Sums of squares for a spin-½ chain with XIZ, ZIX and XZX terms

Each site n ∈ ℤ has a spin ½, with Pauli matrices Xₙ, Yₙ, Zₙ, and

H = Σₙ [XₙZₙ₊₂ + ZₙXₙ₊₂ + 0.5 XₙZₙ₊₁Xₙ₊₂].

Bound the ground-state energy per site, e, by writing H as a constant plus squares.

Bounds are rounded outwards (lower ones down, upper ones up), but values after ≈ are rounded to the nearest. Gaps come from the printed numbers, unless stated otherwise.

Term by term, e ≥ −2.5. Anticommuting terms do better, with a term shared among its translates where that helps: (0.5X₁Z₃ + 0.5X₃Z₅)² = 0.5 and (0.5Z₁X₃ + 0.5X₁Z₂X₃ + 0.5Z₃X₅)² = 0.75, so e ≥ −√0.5 − √0.75 ≥ −1.574.

A square A†A has a nonnegative mean, and a Pauli string's lies in [−1, 1]. Write ≃ for equality once summed over translates.
A = 3 + 2X₁Z₃ + 2X₃Z₅ + X₃Z₄X₅ has A†A = 18 + 12X₁Z₃ + 12X₃Z₅ + 6X₃Z₄X₅ ≃ 18 + 24X₁Z₃ + 6X₁Z₂X₃.
B = 3 + 2Z₁X₃ + 2Z₃X₅ + X₁Z₂X₃ has B†B = 18 + 12Z₁X₃ + 12Z₃X₅ + 6X₁Z₂X₃ ≃ 18 + 24Z₁X₃ + 6X₁Z₂X₃.
The summand of H is then ≃ (1/24) A†A + (1/24) B†B − 3/2, so e ≥ −3/2 ≈ −1.5000.

Matrix-product states of bond dimension χ give e ≤ −1.256 (χ = 2), −1.332 (χ = 4), −1.336 (χ = 8) and −1.337 (χ = 16 to 32). From its unrounded means, the best has ⟨A†A⟩ = 1.95 and ⟨B†B⟩ = 1.95. With their weights these contribute 0.081 + 0.081 = 0.162, which up to rounding is its excess over −3/2. The best product state found has −1.180, which puts the correlation energy at about 0.157. Gaps to −1.337 below are fractions of that.

A semidefinite program finds the best squares built from all strings, of limited length, in a window of sites, with leftover terms of H bounded by their size:

most factors | most sites spanned | window | strings | e ≥ | gap | time
1 | 1 | 4 | 13 | −2.5 | 741% | 0.02 s
1 | 1 | 12 | 37 | −2.5 | 741% | 0.03 s
2 | 2 | 4 | 40 | −2.022 | 436% | 0.04 s
2 | 2 | 10 | 112 | −2.00001 | 422% | 0.3 s
2 | 3 | 6 | 100 | −1.479 | 90% | 0.2 s
3 | 3 | 4 | 112 | −2.022 | 436% | 0.2 s
3 | 3 | 6 | 208 | −1.461 | 79% | 3 s
2 | 3 | 10 | 184 | −1.442 | 67% | 3 s

So −1.442 ≤ e ≤ −1.337. The lower bound comes from the row (2, 3, 10), by a separate certificate that is not printed. The row (2, 3, 6) falls from −1.479 to −1.532 when the squares may not use Zₙ anywhere, −1.530 without Xₙ, −1.492 without ZₙXₙ₊₁, −1.492 without XₙZₙ₊₁, −1.487 without XₙYₙ₊₂ and −1.487 without YₙXₙ₊₂. Dropping ZₙYₙ₊₂ or YₙZₙ₊₂ alone widens its unrounded gap by under 2%. Other strings, which it uses no more than these, were not tested.

uncertified mean | best row's optimum | trial state
XₙZₙ₊₂ | −0.650 | −0.609
ZₙXₙ₊₂ | −0.650 | −0.609
XₙZₙ₊₁Xₙ₊₂ | −0.282 | −0.239